Proving Temple's hypothesis for ¹Σ⁺, ³Σ⁺ and ³Π in LiH₂³⁺ (line with spacings R and 5R/4, R = 1.25 bohr)

Two electrons move in the continuum around fixed nuclei: Li, H(1) and H(2) lie on a line in that order, with spacings R and 5R/4, where R = 1.25. In atomic units Ĥ = h₁ + h₂ + 1/r₁₂, with h = −∇²/2 − 3/r_Li − 1/r_H(1) − 1/r_H(2). Energies omit the nuclear repulsion, 3/1.25 + 1/1.5625 + 3/2.8125 ≈ 4.107. The point group is C∞v, of whose rotations about the z axis only multiples of 45° are used to sort the states. In each of the sectors ¹Σ⁺ (totally symmetric), ³Σ⁺ and ³Π (transforming like x), the levels are E₀ ≤ E₁ ≤ …, with each multiplet counted once. How much repulsion must a bound on E₁ keep for Temple's inequality to bound E₀?

Bounds are rounded outwards (lower ones and ρ down, upper ones up). Gaps and widths come from the printed numbers, and the gaps are rounded up.

For a normalized ψ of K symmetrized correlated Gaussians, λ = ⟨Ĥ⟩ is an upper bound and r = (Ĥ − λ)ψ is the residual. If λ < ρ ≤ E₁, then (Ĥ − E₀)(Ĥ − ρ) ≥ 0, which gives Temple's E₀ ≥ λ − ‖r‖²/(ρ − λ). Even with half its kinetic energy, h is certified to stay above −11. So with T the electrons' kinetic energy and any s > 0, Ĥ + c ≥ (T + s)/2 for c = 22 + s/2. Dividing the product by Ĥ + c discounts the residual's short wavelengths, and gives the weighted bound E₀ ≥ λ − μ(ρ + c)/(ρ − λ) for a certified μ ≥ 2⟨r|(T + s)⁻¹|r⟩. Both norms are rounded up far enough to cover the rounding of λ.

The states of h below −0.62 are counted by the eigenvalues above 1 of its Birman–Schwinger kernel. Expanding that in 1950 Sturmians, with a bound on the rest, shows that eigenvalue number 30 is at most 0.971, so there are only 29: 9×σ + 6×π + 3×δ + φ. Gaussian orbitals |i⟩ approximate those, and 4×σ + 2×π more, marked °, allow for correlation. Bounds on their residuals prove h ≥ Σ eᵢ|i⟩⟨i| − 0.62(1 − P), where P projects on all 37. These are the main ones used below, with their radius about the centre of charge, their mean inverse distance from each kind of centre (which shows where they sit) and their e:

orbital | √⟨r²⟩ | ⟨1/r_Li⟩ | ⟨1/r_H(1)⟩ | ⟨1/r_H(2)⟩ | e
1σ | 0.961 | 2.98 | 0.84 | 0.36 | −5.677
2σ | 1.22 | 0.86 | 1.43 | 0.68 | −2.876
1π | 1.64 | 0.82 | 0.68 | 0.38 | −2.092
3σ | 2.17 | 0.64 | 0.64 | 0.76 | −1.895
4σ | 2.2 | 0.72 | 0.53 | 0.67 | −1.795
2π | 2.5 | 0.49 | 0.52 | 0.48 | −1.338
5σ | 2.8 | 0.47 | 0.57 | 0.37 | −1.288
3π | 3.5 | 0.41 | 0.38 | 0.26 | −1.058
6σ | 4.2 | 0.38 | 0.32 | 0.26 | −0.956
7σ | 3.4 | 0.42 | 0.41 | 0.47 | −0.919
4π | 3.7 | 0.33 | 0.34 | 0.37 | −0.828
5π | 4.7 | 0.28 | 0.29 | 0.27 | −0.753
10σ° | 2.5 | 1.12 | 0.92 | 0.46 | −0.448
11σ° | 2.3 | 1.07 | 0.88 | 1.43 | −0.354
12σ° | 2.4 | 2.12 | 0.72 | 0.80 | −0.271
7π° | 2.4 | 1.01 | 0.84 | 0.41 | −0.158

Without repulsion a configuration has its bare energy, the sum of its e. A state with an electron outside P is only known to lie above −5.677 − 0.62 = −6.297, a ceiling on every bound from these orbitals. Bazley's projection restores part of the repulsion: by Cauchy–Schwarz, 1/r₁₂ is at least the operator that is (Q r₁₂ Q)⁻¹ on a set Q of configurations and 0 elsewhere, so that replacement lowers every level. A bound is set either by an eigenvalue of the matrix inside Q or by something left outside. Q starts from the lowest two configurations. Each later step adds the lowest one outside if that holds the bound down, and otherwise the one that gains most at that step. The first few give a certificate: with their bare energies D on a diagonal and a rounded matrix M ≥ Q r₁₂ Q, completing squares in D + M⁻¹ − x leaves as many negative ones as there are eigenvalues below x. That is done with the exact M⁻¹ and shown rounded, without terms under 0.0005, and rounding M and x can leave it a little below the table's row for the same configurations. The conclusions use each table's last row, and not these short certificates. Each table also shows how far below λ the two bounds on E₀ fall with that ρ, rounded up.

¹Σ⁺ has 13·14/2 (σ⊗σ) + 8·9/2 (π⊗π) + 3·4/2 (δ⊗δ) + 1·2/2 (φ⊗φ) = 134 configurations. With K = 256 (26 s), λ = −9.64911328, ‖r‖² = 0.292, s = 5, c = 24.5 and μ = 6.85×10⁻⁷.

added to Q | its bare energy | ρ set by | ρ | ρ − λ | Temple gap | weighted gap
nothing |  | 1σ 2σ | −8.553 | 1.09611328 | 0.267 | 0.00000997
(1σ)² | −5.677 − 5.677 = −11.354 | 1σ 2σ | −8.553 | 1.09611328 | 0.267 | 0.00000997
1σ 2σ | −5.677 − 2.876 = −8.553 | Q's matrix | −7.895 | 1.75411328 | 0.167 | 0.00000649
1σ 3σ | −5.677 − 1.895 = −7.572 | Q's matrix | −7.879 | 1.77011328 | 0.165 | 0.00000644
1σ 4σ | −5.677 − 1.795 = −7.472 | Q's matrix | −7.871 | 1.77811328 | 0.165 | 0.00000641
1σ 12σ° | −5.677 − 0.271 = −5.948 | Q's matrix | −7.866 | 1.78311328 | 0.164 | 0.00000640
1σ 11σ° | −5.677 − 0.354 = −6.031 | Q's matrix | −7.861 | 1.78811328 | 0.164 | 0.00000638
all 134 |  | Q's matrix | −7.814 | 1.83511328 | 0.160 | 0.00000623

Dropping the repulsion already gives ρ > λ. For the first three, with x = −7.88:

rows of M | rows of M⁻¹, to four decimals | diagonal of D + M⁻¹ − x
0.737  −0.154  0.079 | 1.3862  0.1290  −0.0226 | −2.0878
−0.154  1.573  −0.466 | 0.1290  0.6906  0.1426 | 0.0176
0.079  −0.466  2.186 | −0.0226  0.1426  0.4887 | 0.7967

The quadratic form is about −2.088(v₁ − 0.062v₂ + 0.011v₃)² + 0.797(v₃ + 0.177v₂)² + 0.0006v₂². Outside Q nothing is below 1σ 4σ at −7.472, so E₁ ≥ −7.88, against the table's −7.879.

³Σ⁺ has 13·12/2 (σ⊗σ) + 8·7/2 (π⊗π) + 3·2/2 (δ⊗δ) = 109 configurations. With K = 256 (26 s), λ = −7.8951949, ‖r‖² = 0.299, s = 5, c = 24.5 and μ = 3.66×10⁻⁶.

added to Q | its bare energy | ρ set by | ρ | ρ − λ | Temple gap | weighted gap
nothing |  | 1σ 3σ | −7.572 | 0.3231949 | 0.926 | 0.0001918
1σ 2σ | −5.677 − 2.876 = −8.553 | 1σ 3σ | −7.572 | 0.3231949 | 0.926 | 0.0001918
1σ 3σ | −5.677 − 1.895 = −7.572 | 1σ 4σ | −7.472 | 0.4231949 | 0.707 | 0.0001473
1σ 4σ | −5.677 − 1.795 = −7.472 | Q's matrix | −7.119 | 0.7761949 | 0.386 | 0.0000820
1σ 7σ | −5.677 − 0.919 = −6.596 | Q's matrix | −7.111 | 0.7841949 | 0.382 | 0.0000812
1σ 10σ° | −5.677 − 0.448 = −6.125 | Q's matrix | −7.105 | 0.7901949 | 0.379 | 0.0000806
1σ 6σ | −5.677 − 0.956 = −6.633 | Q's matrix | −7.096 | 0.7991949 | 0.375 | 0.0000798
all 109 |  | Q's matrix | −7.073 | 0.8221949 | 0.364 | 0.0000776

Dropping the repulsion already gives ρ > λ. For the first three, with x = −7.119:

rows of M | rows of M⁻¹, to four decimals | diagonal of D + M⁻¹ − x
1.680  −0.404  0.253 | 0.6282  0.1038  −0.0529 | −0.8058
−0.404  2.244  −0.393 | 0.1038  0.4770  0.0722 | 0.0240
0.253  −0.393  2.231 | −0.0529  0.0722  0.4670 | 0.1140

The quadratic form is about −0.806(v₁ − 0.129v₂ + 0.066v₃)² + 0.117(v₃ + 0.557v₂)² + 0.0009v₂². Outside Q nothing is below 1σ 5σ at −6.965, so E₁ ≥ −7.119.

³Π has 13·8 (σ⊗π) + 8·3 (π⊗δ) + 3·1 (δ⊗φ) = 131 configurations. With K = 256 (22 s), λ = −7.09050, ‖r‖² = 0.627, s = 5, c = 24.5 and μ = 5.24×10⁻⁵. This ψ also reaches ³Φ, which Bazley's bound puts above −6.297.

added to Q | its bare energy | ρ set by | ρ | ρ − λ | Temple gap | weighted gap
nothing |  | 1σ 2π | −7.015 | 0.07550 | 8.31 | 0.01214
1σ 1π | −5.677 − 2.092 = −7.769 | 1σ 2π | −7.015 | 0.07550 | 8.31 | 0.01214
1σ 2π | −5.677 − 1.338 = −7.015 | 1σ 3π | −6.735 | 0.35550 | 1.77 | 0.00262
1σ 3π | −5.677 − 1.058 = −6.735 | Q's matrix | −6.614 | 0.47650 | 1.32 | 0.00197
1σ 5π | −5.677 − 0.753 = −6.430 | Q's matrix | −6.609 | 0.48150 | 1.31 | 0.00195
1σ 7π° | −5.677 − 0.158 = −5.835 | Q's matrix | −6.601 | 0.48950 | 1.29 | 0.00192
1σ 4π | −5.677 − 0.828 = −6.505 | Q's matrix | −6.597 | 0.49350 | 1.28 | 0.00191
all 131 |  | Q's matrix | −6.588 | 0.50250 | 1.25 | 0.00187

Dropping the repulsion already gives ρ > λ. For the first three, with x = −6.615:

rows of M | rows of M⁻¹, to four decimals | diagonal of D + M⁻¹ − x
1.628  −0.294  −0.386 | 0.6433  0.0659  0.0724 | −0.5107
−0.294  2.607  0.241 | 0.0659  0.3930  −0.0216 | −0.0070
−0.386  0.241  3.210 | 0.0724  −0.0216  0.3219 | 0.2019

The quadratic form is about −0.511(v₁ − 0.129v₂ − 0.142v₃)² + 0.212(v₃ − 0.058v₂)² + 0.0008v₂². Outside Q nothing is below 1σ 4π at −6.505, so E₁ ≥ −6.615, against the table's −6.614.

Below, E₀ is enclosed by λ and the smallest gap. Separate Ritz calculations bound E₁ from above. The width of E₀'s enclosure is given relative to the ionization energy (the ion's ground energy, from a separate trial function, less this level's upper bound: −5.674 + 9.649 = 3.975 for ¹Σ⁺, −5.674 + 7.895 = 2.221 for ³Σ⁺, −5.674 + 7.090 = 1.416 for ³Π).

sector | leading configurations of E₀ → E₁ (uncertified) | E₀ | width | E₁ | E₁ − E₀
¹Σ⁺ | (1σ)² (96%) → 1σ 2σ (88%) | [−9.64911951, −9.64911328] | 0.00016% | [−7.814, −7.776] | [1.835, 1.874]
³Σ⁺ | 1σ 2σ (96%) → 1σ 3σ (67%) | [−7.8952725, −7.8951949] | 0.0035% | [−7.073, −7.054] | [0.822, 0.842]
³Π | 1σ 1π (93%) → 1σ 2π (88%) | [−7.09237, −7.09050] | 0.13% | [−6.588, −6.572] | [0.502, 0.521]

The second Ritz value of ψ's Gaussians, −6.569 in ³Π, is above E₁ and would be a false ρ. The lowest triplet is ³Σ⁺, as the same methods give ³Π ≥ −7.09237, ³Δ ≥ −6.450 and at least −6.297 in every other sector.